Closed-walk bounds for the Γ-matrix Kitaev model on a four-coordinated tetragonal net, K = (1, 1, 1)

Spins 3/2, each with five anticommuting Hermitian matrices Γ that square to 1, sit on an infinite four-coordinated tetragonal net. Its 3D cell has eight sites (A1 to A8), and A8(1,0,1) is A8 shifted by (1,0,1) cells. Each cell's 16 bonds form three symmetry classes:
class 1, K₁ = 1: A1–A6, A2–A8(1,0,1), A3–A4, A5–A7(−1,0,−1) (making dimers)
class 2, K₂ = 1: A1–A2, A1–A7, A2–A3, A3–A7, A4–A5, A4–A8, A5–A6, A6–A8 (making squares)
class 3, K₃ = 1: A1–A4(0,0,1), A2–A5(0,−1,0), A3–A6(1,0,0), A7–A8(1,1,1) (making dimers)
A site uses a different Γ for each of its bonds in H = Σ K ΓᵢΓⱼ. Bound the ground-state energy per site, e, without assuming a flux sector.

Bounds are rounded outwards (lower ones down, upper ones up), and any percentage after “over” down. Gaps come from the printed bounds.

Kitaev's mapping turns H into free Majorana fermions with conserved bond signs uᵢⱼ = −uⱼᵢ = ±1. For the best signs, e = −⟨|ε|⟩/2, averaged over the eigenvalues ε of Mᵢⱼ = iKuᵢⱼ. Row sums show |ε| ≤ 4. The moments μₙ = ⟨εⁿ⟩ count closed walks, and odd loops cancel against their reverses. Let w₁, w₂, w₃, w₄, w₅, w₆ be the mean product of iu around these loops, from −1 (π flux) to 1:
w₁: A1–A2–A3–A7, two squares a cell
w₂: A1–A6–A5–A2(0,1,0)–A8(1,1,1)–A7, eight hexagons a cell
w₃: A1–A2–A3–A4–A5–A6, four hexagons a cell
w₄: A1–A6–A5–A4–A3–A7, four hexagons a cell
w₅: A1–A6–A8–A4–A5–A2(0,1,0)–A8(1,1,1)–A7, 16 octagons a cell
w₆: A1–A2–A5(0,−1,0)–A6(0,−1,0)–A3(−1,−1,0)–A7(−1,−1,0)–A8(0,0,1)–A4(0,0,1), two octagons a cell
With ΣK² = 4 at A1,
  μ₂ = 4
  μ₄ = 28 + 2w₁
  μ₆ = 232 + 36w₁ + 12w₂ + 6w₃ + 6w₄
  μ₈ = 2094 + 504w₁ + 288w₂ + 144w₃ + 144w₄ + 32w₅ + 4w₆

Cauchy–Schwarz gives e ≥ −√μ₂/2 ≥ −1.0000. An even polynomial that touches t = |ε| from above at 3/2 and 3 uses more:
  8019 + 6075t² − 432t⁴ + 16t⁶ − 13122t = (2t − 3)²(t − 3)²(99 + 36t + 4t²) ≥ 0.
Averaging gives 13122⟨|ε|⟩ ≤ 23935 − 288w₁ + 192w₂ + 96w₃ + 96w₄, which is at most 24607, at w₁ = −1, w₂ = 1, w₃ = 1 and w₄ = 1. So e ≥ −24607/26244 > −0.9377.

For a trial sector, take u = 1 along each bond as listed, but −1 on A3–A4, A2–A5(0,−1,0), A2(0,0,1)–A8(1,0,2), A4(0,0,1)–A5(0,0,1), A6(0,0,1)–A8(0,0,1) and A1(0,0,1)–A4(0,0,2), repeated by (1,0,1), (1,0,−1) and (0,1,0). Then w₁ = −1, w₂ = 1, w₃ = −1, w₄ = 1, w₅ = −1 and w₆ = 1, and this sector has μ₄ = 26 and μ₆ = 208. Hölder's inequality gives e ≤ −√(μ₂³/μ₄)/2 ≤ −0.7844, and polynomials under |ε| of degree 8, 12 and 32 give −0.8696, −0.8958 and −0.9123. An uncertified band sum is −0.9134.

Any even polynomial above |ε| on [0, 4] bounds e from below once every loop is given its worst flux. A linear program picks one of each degree, and Sturm's theorem checks it. An entry keeps the bound of an earlier polynomial, of the same or a lower degree, where that is higher. The last two columns describe the uncertified optimum, and like the gap they use the loop relations.
degree | loop types | e ≥ | with loop relations | relative gap to −0.9123 | touches at t | w₁, w₂, w₃, w₄
2 | 0 | −1.0000 | −1.0000 | 9.6% | 2.0 | –
4 | 1 | −0.9619 | −0.9619 | 5.4% | 1.8, 4.0 | −1
6 | 4 | −0.9375 | −0.9292 | 1.9% | 1.3, 2.9 | −1, 1, −1, 1
8 | 6 | −0.9336 | −0.9251 | 1.4% | 1.3, 2.8, 4.0 | −1, 1, −1, 1
10 | 27 | −0.9322 | −0.9187 | 0.70% | 1.1, 2.3, 3.2 | −1, 1, −1, 1
12 | 89 | −0.9322 | −0.9176 | 0.58% | 1.0, 2.2, 3.1, 4.0 | −1, 1, −1, 1
Loops of types 1 and 3 merge into one of type 4, whose sign is their product. That relation requires −w₁ + w₃ + w₄ ≤ 1. Without the relations, the optimum at degree 6 has w₁ = −1, w₃ = 1 and w₄ = 1, which makes the left side 3.

The best lower bound is the table's entry for degree 12 with loop relations, from a separate polynomial that isn't printed. So −0.9176 ≤ e ≤ −0.9123. At degree 12 with the loop relations, w₁ ≥ −0.44 would force e ≥ −0.9122, so over 72% of those squares have π flux; and w₂ ≤ 0.53 would force e ≥ −0.9122, so over 76% of those hexagons have zero flux; and w₃ ≥ −0.17 would force e ≥ −0.9122, so over 58% of those hexagons have π flux. Only w₁, w₂ and w₃ were tested in this way.